Seven s and d bosons between the U(5) and O(6) limits: the lowest L = 0 level

In the interacting boson model of a nucleus, seven bosons occupy one s and five d states. With n_d the number of d bosons, d̃_m = (−1)^m d_(−m) and T_k = [d† × d̃] coupled to rank k,
H = 25 n_d − Q·Q, Q = d†s + s†d̃,
in units of the quadrupole strength. Bound E, the lowest energy with angular momentum L = 0.

After allowing for any numerical error, bounds are rounded outwards (lower ones down, upper ones up), and gaps come from the printed numbers. In the pair matrices, diagonal elements are rounded down, and the others away from zero.

Q is a generator of O(6), and Q·Q = σ(σ + 4) − τ(τ + 3) in the labels of O(6) and O(5). So at L = 0, H = f − σ(σ + 4), with f = 25 n_d + τ(τ + 3), and E is at least the sum of the parts' minima. This L allows τ = 0, 3, 6 with n_d = τ, τ + 2, …, and f is least at n_d = 0, τ = 0. With σ ≤ 7, E ≥ 0 − 77 ≥ −77.00. The two parts both conserve τ, and together are tridiagonal in n_d, since σ(σ + 4) = 7·11 − P†P with P = d̃·d̃ − s². At τ = 0 the diagonal is (−35, 3, 57, 127) and the off-diagonal −(√420, √560, √324), with no eigenvalue below −44.93. Next, τ = 3 has none below 23.95 and τ = 6 none below 127.00. So E ≥ −44.93, which is sharp up to rounding, as these matrices are all of H.

H is also a sum over 21 pairs, once one-body terms are shared among 6 partners. On the pair states (s², d²) of spin 0, (sd, d²) of spin 2 and d² of spin 4, the pair Hamiltonian, rounded so that its lowest eigenvalues can only fall, is [−1.6667, −4.4722; −4.4722, 8], [1.1666, 0; 0, 8] and 8, with lowest eigenvalues ≥ −3.4184, 1.1666 and 8. So E ≥ 21·(−3.4184) ≥ −71.79. Fixing ⟨L·L⟩ = 0 gives −54.80. That optimum is no state, since its unrounded moments give ⟨|d†s − s†d̃|²⟩ ≈ −3.6 and ⟨T₃·T₃⟩ ≈ −1.4.

Squares of one-body operators can't be negative, so they can be subtracted from H first, as can any multiple of L·L, which vanishes in this sector. The best choice, rounded, is O₁†·O₁ + 5.878 T₃·T₃ + 0.5878 L·L, with O₁ = −0.27 d†s + 1.022 s†d̃. The pair matrices become [−1.7882, −3.2381; −3.2381, 27.2451], [−2.1449, 0; 0, −2.1449] and −2.1449, with lowest eigenvalues ≥ −2.145, −2.1449 and −2.1449. So E ≥ 21·(−2.145) ≥ −45.05. Unrounded, the bound is −45.05. Reoptimized, it falls to −48.58 without the squares of rank 2 and −45.32 without T₃·T₃, while any other one kind can be left out to these digits.

The lowest L = 0 states of the three symmetry limits, and diagonalization (72 states), give upper bounds. The relaxations' moments are uncertified.
source | bound on E | ⟨n_d⟩ | ⟨n_d²⟩ | ⟨Q·Q⟩
U(5) vibrator | ≤ −34.99 | 0 | 0 | 35.00
O(6) γ-soft rotor | ≤ −11.37 | 2.63 | 9.00 | 77.00
SU(3) rotor | ≤ 44.89 | 4.31 | 20.36 | 62.80
diagonalization | ≤ −44.92 | 0.42 | 0.92 | 55.39
with squares (30 ms) | ≥ −45.05 | 0.43 | 0.99 | 55.74
pairs and L·L (20 ms) | ≥ −54.80 | 0.57 | 4.00 | 69.07
So −44.93 ≤ E ≤ −44.92, with the lower bound from the tridiagonal matrices. Relative to the quadrupole energy 55.39, the gaps are 58% for the separate Casimirs, 18% for pairs with ⟨L·L⟩ fixed and 0.23% with squares.

Two lower bounds and the upper bound, for even L up to 8:
L | tridiagonal | with squares | E ≤
0 | −44.93 | −45.05 | −44.92
2 | −26.31 | −39.59 | −26.30
4 | −3.19 | −26.21 | −3.18
6 | 23.95 | −5.19 | 23.96
8 | 54.83 | 23.64 | 54.84
E(2) − E(0) lies between 18.61 and 18.63, and the ratio [E(4) − E(0)]/[E(2) − E(0)] between 2.24 and 2.25, which excludes a harmonic vibrator's 2 and a rigid rotor's 10/3.